Order of two Bloch levels at Γ in a body-centred tetragonal lattice with space group I4

A particle in the infinite continuum has H = −∇² + V, with

V = −1.5 C₁ + 0.8 C₂ − 0.4 C₃
C₁ = cos x cos y
C₂ = cos x sin z + cos y sin z
C₃ = cos(2x + y) cos z + cos(x − 2y) cos z

The coordinates are the phases bᵢ·r of the conventional cell's reciprocal basis, so ∇² = ∂x² + ∂y² + 1.5∂z², with energies in units of ħ²b₁²/2m. Reciprocal vectors G = (h, j, l) have integer entries with h + j + l even, and |G|² = h² + j² + 1.5l².

At Bloch vector k = (0, 0, 0), sector A is odd under (x, y, z) → (−y, x, z). Sector B is even under (−y, x, z). Bound their lowest levels, E_A and E_B, and Δ = E_B − E_A.

Bounds are rounded outwards (lower ones down, upper ones up), and each term in a sum's upper bound is rounded up. Percentages and bounds on Δ come from the printed numbers.

Term by term V ≥ −(1.5×1 + 0.8×2 + 0.4×2) = −3.9, and subdividing the cell proves V ≥ v = −3.29.

Sector A has symmetrized waves of kinetic energy 2, 2.5, 2.5, …, of which eight are needed.

function | kinetic energy t | mean square
f₁ = sin x sin y | 2 | 1/4
f₂ = cos x cos z − cos y cos z | 2.5 | 1/2
f₃ = cos(2x + y) sin z − cos(x − 2y) sin z | 6.5 | 1/2
f₄ = cos(2x − y) cos z − cos(x + 2y) cos z | 6.5 | 1/2
f₅ = cos(2x − y) sin z − cos(x + 2y) sin z | 6.5 | 1/2
f₆ = sin 2x sin 2y | 8 | 1/4
f₇ = cos 3x cos z − cos 3y cos z | 10.5 | 1/2
f₈ = cos(3x + 2y) cos z − cos(2x − 3y) cos z | 14.5 | 1/2

C₁f₁ = (1/4) f₆
C₂f₁ = −(1/4) f₃ + (1/4) f₅
C₃f₁ = −(1/4) f₂ − (1/4) f₄ + (1/4) f₇ − (1/4) f₈
Vf₁ = 0.1 f₂ − 0.2 f₃ + 0.1 f₄ + 0.2 f₅ − 0.375 f₆ − 0.1 f₇ + 0.1 f₈

So f₁ has energy θ = 2, and squared couplings (after normalization) w₂ = 0.1²×2 = 0.02, w₃ = 0.2²×2 = 0.08, w₄ = 0.1²×2 = 0.02, w₅ = 0.2²×2 = 0.08, w₆ = 0.375² = 0.140625, w₇ = 0.1²×2 = 0.02 and w₈ = 0.1²×2 = 0.02. W = V − v is nonnegative with mean 3.29 in f₁, so Cauchy–Schwarz gives W ≥ |Wf₁⟩⟨Wf₁|/⟨f₁, Wf₁⟩ (Aronszajn). This rank-one term lifts the lowest level of −∇² + v from −1.29 to at least E, for any E between that and the next level, −0.79, at which Σ w/(t + v − E) ≤ 3.29²/(E + 1.29) − 3.29. At E = −0.8 the left side is 0.02/0.01 + 0.18/4.01 + 0.140625/5.51 + 0.02/8.01 + 0.02/12.01 ≤ 2.000 + 0.045 + 0.026 + 0.003 + 0.002 = 2.076 and the right is at least 18.8, so E_A ≥ −0.8. V averages 0.75 in f₂, so f₁ + u f₂ has energy (2 + 0.4 u + 6.5 u²)/(1 + 2 u²), and u = −0.079 gives E_A ≤ 1.99.

Sector B starts at t = 0, 2, 2.5, …, of which four are needed.

function | t | mean square
g₁ = 1 | 0 | 1
g₂ = cos x cos y | 2 | 1/4
g₃ = cos x sin z + cos y sin z | 2.5 | 1/2
g₄ = cos(2x + y) cos z + cos(x − 2y) cos z | 6.5 | 1/2

C₁g₁ = g₂
C₂g₁ = g₃
C₃g₁ = g₄
Vg₁ = −1.5 g₂ + 0.8 g₃ − 0.4 g₄

Here θ = 0, and w₂ = 1.5²/4 = 0.5625, w₃ = 0.8²/2 = 0.32 and w₄ = 0.4²/2 = 0.08. Now W has mean 3.29, and E = −1.53 lies between −3.29 and −1.29. The sum is 0.5625/0.24 + 0.32/0.74 + 0.08/4.74 ≤ 2.344 + 0.433 + 0.017 = 2.794, against 3.29²/1.76 − 3.29 ≥ 2.86, so E_B ≥ −1.53. V averages 0 in g₂, so g₁ + u g₂ has energy (−0.75 u + 0.5 u²)/(1 + 0.25 u²), and u = 0.67 gives E_B ≤ −0.24.

So far −3.52 ≤ Δ ≤ 0.56, which leaves the order open. Now let P project on a sector's n functions of least kinetic energy, listed above or not. Ritz's upper bound ignores the rest. Schur's lower bound keeps the couplings to them, but lowers V to −3.29 among them. Aronszajn's lowers W = V + 3.29 ≥ 0 to WP(PWP)⁻¹PW, and also bounds the second level, which Temple's inequality needs.

sector | n | Ritz (upper) | Schur | Aronszajn | Temple | (upper − best lower)/splitting | time
A | 1 | 2.00 | −0.80 | −0.80 | no bound | 114% | 4 ms
A | 3 | 1.99 | 0.66 | 0.69 | no bound | 53% | 4 ms
A | 8 | 1.939 | 1.877 | 1.879 | 1.751 | 2.4% | 4 ms
A | 19 | 1.9108 | 1.9079 | 1.9080 | 1.8871 | 0.11% | 6 ms
A | 43 | 1.908688 | 1.908667 | 1.908667 | 1.908306 | 0.00085% | 11 ms
B | 1 | 0.00 | −1.71 | −1.53 | no bound | 62% | 5 ms
B | 4 | −0.48 | −0.66 | −0.62 | −0.79 | 5.7% | 5 ms
B | 11 | −0.544 | −0.559 | −0.558 | −0.590 | 0.57% | 6 ms
B | 28 | −0.55401 | −0.55427 | −0.55426 | −0.55582 | 0.010% | 8 ms
B | 70 | −0.55422573 | −0.55422607 | −0.55422606 | −0.55423069 | 1.3×10⁻⁵% | 17 ms

Hence −2.46291406 ≤ Δ ≤ −2.46289273, and B is lower. Among all the levels at this k (uncertified), E_A is band 6 and E_B is band 1.

First-order perturbation theory gives Δ = −2. Second order gives 2 − 0.02/0.5 − 0.18/4.5 − 0.140625/6 − 0.02/8.5 − 0.02/12.5 ≈ 1.8926 for A, which is provably too low, by about 0.65% of |Δ|. For B it gives 0 − 0.5625/2 − 0.32/2.5 − 0.08/6.5 ≈ −0.4216, which is provably too high, by about 5.4% of |Δ|.

Against E_A ≈ 1.9087, at n = 8 the Ritz value, 1.9387, is 0.0300 too high and the Schur bound, 1.8772, is 0.0315 too low. The omitted part of the state has mean kinetic energy 8.4 and mean potential −0.2 (uncertified), where the bound assumes −3.29. Giving every omitted function the least of their kinetic energies, 8, makes the Schur bound 1.8685, which multiplies its error by 1.3. Using the floor −3.9 instead makes the Schur bound 1.8615, which multiplies its error by 1.5.